Weighted clusters for the spin-1/2 XY model on the anisotropic honeycomb lattice, J = (0.8, 1), Δ = 0

Spins 1/2 sit on the infinite anisotropic honeycomb lattice. Its 2D cell has two sites (A1, A2), and A2(−1,0) is A2 shifted by (−1,0) cells. Each cell's three bonds form two symmetry classes:
class 1, J₁ = 0.8: A1–A2, A1–A2(−1,0) (making chains)
class 2, J₂ = 1: A1–A2(0,−1) (making dimers)
H = Σ J (SˣᵢSˣⱼ + SʸᵢSʸⱼ + Δ SᶻᵢSᶻⱼ) counts each bond once, with Δ = 0 and ħ = 1. Bound the ground-state energy per site, e.

Bounds are rounded outwards (lower ones down, upper ones up). Unless stated otherwise, gaps and percentages come from the printed numbers.

Let t₁, t₂ be the means of ⟨SˣSˣ + SʸSʸ⟩ over each class and z₁, z₂ those of ⟨SᶻSᶻ⟩ over each class. Then e = 0.8 t₁ + 0.5 t₂. One bond splits by its total Sᶻ, with levels −0.4, 0.4, 0 in class 1; −0.5, 0.5, 0 in class 2. Term by term, e ≥ −0.4 − (1/2) × 0.5 = −0.6500.

Any state bounds e from above. These repeat a unit along the given cell vectors, perhaps with commuting or disjoint gates on top, so that interval arithmetic can evaluate them on the infinite lattice.
optimized unit | repeated by | e ≤
two unentangled spins | (1,0) (0,1) | −0.325 + 10⁻⁶
two spins with 3 commuting gates exp(−iθSᶻSᶻ), one a bond, in local axes | (1,0) (0,1) | −0.3633
one 16-site cluster | (3,−2) (1,2) | −0.3598
one 16-site cluster joined by four 4-site gates | (2,0) (2,−4) | −0.3685

For Anderson's cluster bound, spread one cell's total couplings, 1.6 for t₁, 1 for t₂, 0 for z₁ and 0 for z₂, over the matching terms in a cluster, to make an operator W. Averaged over its symmetry copies, ⟨W⟩ = 2e in the ground state, so e ≥ λ/2 for its lowest eigenvalue λ. The weights can be tuned, and other terms added with weights that cancel over equivalent places, since neither changes that average. These are six of 44 clusters tried with tuned weights, each the best trade-off of bound and simplicity in its size range, except V, picked as a weaker contrast:
I, a class-2 bond with three of its four neighbours: A1, A2(0,−1), A1(0,−1), A1(1,−1), A2(−1,0)
II, a class-2 bond with its four neighbours and one further site: A1, A2(0,−1), A1(0,−1), A1(1,−1), A2(−1,0), A2, A1(−1,0)
III, A1 with its three neighbours and five further sites: A1, A2(0,−1), A2, A2(−1,0), A1(0,1), A1(−1,1), A2(−1,1), A1(1,0), A1(−1,0)
IV, a hexagon with its six neighbours: A1, A2, A1(1,0), A2(1,−1), A1(1,−1), A2(0,−1), A1(0,1), A2(1,−2), A1(0,−1), A2(1,0), A2(−1,0), A1(2,−1)
V, a class-2 bond with its four neighbours and six further sites: A1, A2(0,−1), A2, A1(0,−1), A2(−1,0), A1(1,−1), A1(0,1), A1(−1,1), A2(0,−2), A2(1,−2), A2(−1,1), A1(1,−2)
VI, a class-2 bond with its four neighbours and eight further sites: A1, A2(0,−1), A2, A1(0,−1), A2(−1,0), A1(1,−1), A1(1,0), A1(−1,0), A2(1,−1), A2(−1,−1), A1(0,1), A1(−1,1), A2(0,−2), A2(1,−2)

The table has certified lower bounds on e, with the number of free weights in brackets. The gap is from a row's best bound to the best trial state's energy, relative to that energy's magnitude, 0.3685.
cluster | sites | bonds by class | equal weights | tuned weights | added pair terms | added four-site terms | gap | seconds
I | 5 | 3+1 | −0.4181 | −0.4140 (4) | −0.4090 (8) | −0.4087 (15) | 11% | 0.2
II | 7 | 5+1 | −0.4186 | −0.4031 (8) | −0.3950 (24) | −0.3947 (131) | 7.1% | 0.8
III | 9 | 6+3 | −0.4058 | −0.3925 (6) | −0.3885 (18) | not run | 5.4% | 0.7
IV | 12 | 8+4 | −0.4046 | −0.3857 (4) | −0.3826 (14) | not run | 3.8% | 2
V | 12 | 8+5 | −0.4120 | −0.3923 (4) | −0.3874 (14) | not run | 5.1% | 2
VI | 14 | 8+7 | −0.3918 | −0.3831 (6) | −0.3803 (22) | not run | 3.2% | 6
On VI, tuned weights close 37% of the gap from −0.3918 and added pair terms 12%.

Number the sites of IV from 1 to 12. Each row's terms share its weight evenly.
for | terms | equal weight | mean in a ground state of that W | tuned weight
t₁ | 1–2, 2–3, 4–5, 5–6 | 0.8 | −0.211 | 1.4
t₁ | 1–11, 3–10, 4–12, 6–9 | 0.8 | −0.383 | 0.2
t₂ | 1–6, 3–4 | 0.5 | −0.258 | 0.8
t₂ | 2–7, 5–8 | 0.5 | −0.410 | 0.2
z₁ | 1–2, 2–3, 4–5, 5–6 | 0 | −0.034 | −0.4
z₁ | 1–11, 3–10, 4–12, 6–9 | 0 | −0.138 | 0.4
z₂ | 1–6, 3–4 | 0 | −0.057 | −0.2
z₂ | 2–7, 5–8 | 0 | −0.162 | 0.2
Equal weights let t₁ be −0.383 on 1–11 but −0.211 on the equivalent 1–2. Tuning gives these two terms the weights 0.050 and 0.35, and both means become −0.282 in a mixture of the tuned W's lowest states. For total Sᶻ = 0, 1, 2, 3, 4, W's lowest levels are −0.7715, −0.7656, −0.7467, −0.6990, −0.5660, and no other sector goes below the least of them. With these rounded weights, interval Cholesky factorization proves W ≥ −0.7716, so e ≥ −0.3858. The table's −0.3857 comes from a separate certificate, with the weights tuned to seven decimals.

That optimum still tells apart operators that the lattice makes equivalent. Added terms equalize the sets (a), (b) and (c) in turn, each the best of up to four tried, using three of the ten further free weights.
set | added terms | mean just before its turn | weight
(a) | SˣSˣ + SʸSʸ on 1–4, 3–6 | −0.216 | 0.19
(a) | SˣSˣ + SʸSʸ on 7–10, 7–11, 8–9, 8–12 | −0.269 | −0.19
(b) | SˣSˣ + SʸSʸ on 2–5 | −0.221 | 0.05
(b) | SˣSˣ + SʸSʸ on 9–11, 10–12 | −0.296 | −0.05
(c) | Sᶻ₁Sᶻ₄, Sᶻ₃Sᶻ₆ | −0.012 | −0.09
(c) | Sᶻ₇Sᶻ₁₀, Sᶻ₇Sᶻ₁₁, Sᶻ₈Sᶻ₉, Sᶻ₈Sᶻ₁₂ | −0.001 | 0.09
The eight earlier weights are now 1.05, 0.55, 0.64, 0.36, 0.01, −0.01, 0.06, −0.06. With this rounding, W ≥ −0.7656, so e ≥ −0.3828, a gain of 0.003. With unrounded weights, the three steps bring 54%, 35% and 11% of the gain. The table's −0.3826 comes from a separate certificate, with all 14 free weights tuned to seven decimals.

The best lower bound is the table's entry for VI with added pair terms, whose certificate isn't printed. So −0.3803 ≤ e ≤ −0.3685, which is 0.0435 to 0.0553 below the unentangled state's −0.325. Quantum Monte Carlo on 968 sites at temperature 1/40 gives an uncertified −0.3707 ± 0.0001, 81% of the way from the lower bound to the upper.
uncertified mean | optimum of cluster VI | best trial state | difference × coefficient in e
t₁ | −0.2789 | −0.2692 | 0.0078
t₂ | −0.3142 | −0.3064 | 0.0039
z₁ | −0.0547 | −0.0492 | 0.0000
z₂ | −0.0794 | −0.0734 | 0.0000
The last column adds up to 0.0117, which differs from cluster VI's gap of 0.0118 owing to rounding.

Retuning cluster IV, without added terms, at other values of Δ gives these bounds, beside its uncertified means:
Δ | e ≥ | t₁ | t₂ | z₁ | z₂
−0.6 | −0.3422 | −0.28 | −0.30 | −0.04 | −0.05
−0.4 | −0.3544 | −0.28 | −0.31 | −0.05 | −0.06
−0.2 | −0.3690 | −0.28 | −0.31 | −0.05 | −0.07
0.2 | −0.4048 | −0.28 | −0.32 | −0.07 | −0.10
0.4 | −0.4263 | −0.27 | −0.33 | −0.08 | −0.11
0.8 | −0.4784 | −0.25 | −0.32 | −0.10 | −0.14
Used as a trial state at another Δ, the original ground state has energy e + (0.8 z₁ + 0.5 z₂)(Δ), which can't be below that row's bound. Since e ≤ −0.3685, Δ = 0.8 gives 0.8 z₁ + 0.5 z₂ ≥ (−0.4784 + 0.3685)/0.8 ≥ −0.138 and Δ = −0.6 gives 0.8 z₁ + 0.5 z₂ ≤ (−0.3422 + 0.3685)/(−0.6) ≤ −0.043.